A one-dimensional cluster ABCD with contact forces

The real line holds one particle A of mass 3, one particle B of mass 2, one particle C of mass 2 and a fixed centre D. H = Σpᵢ²/2mᵢ + Σgᵢⱼδ(xᵢ − xⱼ) over six pairs (ħ = 1), where g(AB) = −1, g(AC) = −1, g(AD) = −1, g(BC) = 0, g(BD) = −1 and g(CD) = −2. Is ABCD stable, and where is the bottom E of its spectrum?

Decimal bounds, including those on the margin of stability, are rounded outwards (lower ones down, upper ones up). Percentages come from the printed bounds.

A pair of reduced mass μ has the cusp exp(−κ|x|), with κ = −μg: κ(AB) = 1 × 6/5 = 6/5, κ(AC) = 1 × 6/5 = 6/5, κ(AD) = 1 × 3 = 3, κ(BC) = 0 × 1 = 0, κ(BD) = 1 × 2 = 2 and κ(CD) = 2 × 2 = 4. So AB is bound at −½ × 6/5 × 1 = −3/5, AC is bound at −½ × 6/5 × 1 = −3/5, AD is bound at −½ × 3 × 1 = −3/2, BD is bound at −½ × 2 × 1 = −1 and CD is bound at −½ × 4 × 2 = −4.

Share each particle's kinetic energy equally among its attractive pairs (three for A, two for B, two for C), which then have reduced masses μ(AB) = 36/13, μ(AC) = 36/13, μ(AD) = 9, μ(BD) = 4 and μ(CD) = 4. That gives E ≥ −Σμg²/2 = −449/26 ≥ −17.2693.

Barta: E is at least the least Hψ/ψ of any positive ψ. The product ψ of the six cusps cancels every δ, and decays in each gap at the rate a = Σκ of the pairs spanning it. With vᵢ = −∂ᵢ ln ψ/mᵢ, the twelve orderings up to reflection have
ordering | a | v | Hψ/ψ = −Σ½mv² | probability, rounded to sum to 1
ABCD | 27/5, 31/5, 9 | −9/5, −2/5, −7/5, 0 | −349/50 | 0.0538
ABDC | 27/5, 31/5, 26/5 | −9/5, −2/5, 0, 13/5 | −589/50 | 0.0931
ACBD | 27/5, 41/5, 9 | −9/5, −7/5, −2/5, 0 | −349/50 | 0.0407
ACDB | 27/5, 41/5, 16/5 | −9/5, −7/5, 0, 8/5 | −469/50 | 0.1144
ADBC | 27/5, 42/5, 26/5 | −9/5, 0, 8/5, 13/5 | −709/50 | 0.0688
ADCB | 27/5, 42/5, 16/5 | −9/5, 0, 13/5, 8/5 | −709/50 | 0.1117
BACD | 16/5, 31/5, 9 | −8/5, −1, −7/5, 0 | −301/50 | 0.0908
BADC | 16/5, 31/5, 26/5 | −8/5, −1, 0, 13/5 | −541/50 | 0.1572
BCAD | 16/5, 42/5, 9 | −8/5, −13/5, −1/5, 0 | −469/50 | 0.0670
BDAC | 16/5, 41/5, 26/5 | −8/5, 0, 1, 13/5 | −541/50 | 0.1189
CABD | 26/5, 41/5, 9 | −13/5, −1, −2/5, 0 | −421/50 | 0.0423
CBAD | 26/5, 42/5, 9 | −13/5, −8/5, −1/5, 0 | −469/50 | 0.0413
The least value, in ADBC and ADCB, proves E ≥ −709/50 = −14.1800. The probabilities go as 1/Πa, and averaging with their unrounded values gives E ≤ −10.2947.

The v need not be a gradient. Squaring ∂ᵢ + mᵢvᵢ proves E ≥ −max Σ½mv² whenever the separation speeds of two neighbours, before and after their exchange, add up to at least −2g: 2 for AB, 2 for AC, 2 for AD, 0 for BC, 2 for BD and 4 for CD. The centre D keeps v = 0. The optimum rounds to this, with v reversed and negated in mirror images.
ordering | v | Σ½mv²
ABCD | −2.15, −0.68, −1.78, 0 | 10.56455
ABDC | −1.87, −0.59, 0, 2.22 | 10.52185
ACBD | −2.22, −1.68, −0.58, 0 | 10.5514
ACDB | −1.94, −1.68, 0, 1.42 | 10.4842
ADBC | −1.48, 0, 1.41, 2.3 | 10.5637
ADCB | −1.44, 0, 2.32, 1.43 | 10.5377
BACD | −2.07, −1.54, −1.64, 0 | 10.5319
BADC | −1.8, −1.08, 0, 2.36 | 10.5592
BCAD | −1.73, −2.66, −0.56, 0 | 10.5389
BDAC | −1.47, 0, 0.92, 2.66 | 10.5061
CABD | −2.77, −1.31, −0.53, 0 | 10.52795
CBAD | −2.67, −1.74, −0.52, 0 | 10.5621
In BADC, for instance, BA has 0.72 + 1.28 = 2 with ABDC, AD has 1.08 + 0.92 = 2 with BDAC and DC has 2.36 + 1.64 = 4 with BACD. Hence E ≥ −10.56455.

For an upper bound, let the rate in a gap depend freely on the two groups that it separates: a = 5.3 for A–BCD, 3.2 for B–ACD, 5 for C–ABD, 9.8 for D–ABC, 6.7 for AB–CD, 8.5 for AC–BD and 8.1 for AD–BC.
ordering | probability | v | Σ½mv² | contacts Σga
ABCD | 0.0479 | −53/30, −0.7, −1.55, 0 | 7.574 | −5.3 − 19.6 = −24.9
ABDC | 0.0940 | −53/30, −0.7, 0, 2.5 | 11.42 | −5.3 − 6.7 − 10 = −22
ACBD | 0.0378 | −53/30, −1.6, −0.65, 0 | 7.664 | −5.3 − 9.8 = −15.1
ACDB | 0.1157 | −53/30, −1.6, 0, 1.6 | 9.802 | −5.3 − 17 − 3.2 = −25.5
ADBC | 0.0777 | −53/30, 0, 1.55, 2.5 | 13.33 | −5.3 − 8.1 = −13.4
ADCB | 0.1214 | −53/30, 0, 2.45, 1.6 | 13.24 | −5.3 − 16.2 = −21.5
BACD | 0.0794 | −1.6, −7/6, −1.55, 0 | 7.004 | −3.2 − 6.7 − 19.6 = −29.5
BADC | 0.1556 | −1.6, −7/6, 0, 2.5 | 10.85 | −3.2 − 6.7 − 10 = −19.9
BCAD | 0.0657 | −1.6, −2.45, −17/30, 0 | 9.044 | −8.1 − 9.8 = −17.9
BDAC | 0.1227 | −1.6, 0, 7/6, 2.5 | 10.85 | −3.2 − 8.5 − 5 = −16.7
CABD | 0.0401 | −2.5, −7/6, −0.65, 0 | 8.714 | −5 − 8.5 − 9.8 = −23.3
CBAD | 0.0420 | −2.5, −1.55, −17/30, 0 | 9.134 | −8.1 − 9.8 = −17.9
The unrounded entries give E ≤ −10.3756, and sums of 3, 8 and 24 such functions give −10.3880, −10.4194 and −10.4417 (1.0 s).

Against E ≤ −10.4417, relative gaps are 65% for shared kinetic energy, 36% for Barta and 0.88% for the unrounded v, whose bound is −10.5332 (80 ms). Uncertified, the optimum's multipliers (and the trial state) give probability 0.154 (0.154) to BADC, 0.145 (0.131) to ADCB and 0.130 (0.125) to BDAC, the trial state's three likeliest orderings, while ⟨δ⟩ is 2.29 (2.23) for AB, 2.83 (2.73) for AC, 4.16 (4.17) for AD, 1.85 (1.84) for BC, 2.78 (2.77) for BD and 4.50 (4.47) for CD.

The same bound on the fragments gives thresholds of at least −7.7203 for B + ACD, −5 for A + BCD, −23/5 for AB + CD, at least −4.1611 for C + ABD, −8/5 for AC + BD, −3/2 for AD + BC and at least −1.2523 for D + ABC. So ABCD is stable, by at least 2.7214, or about 26% of |E|.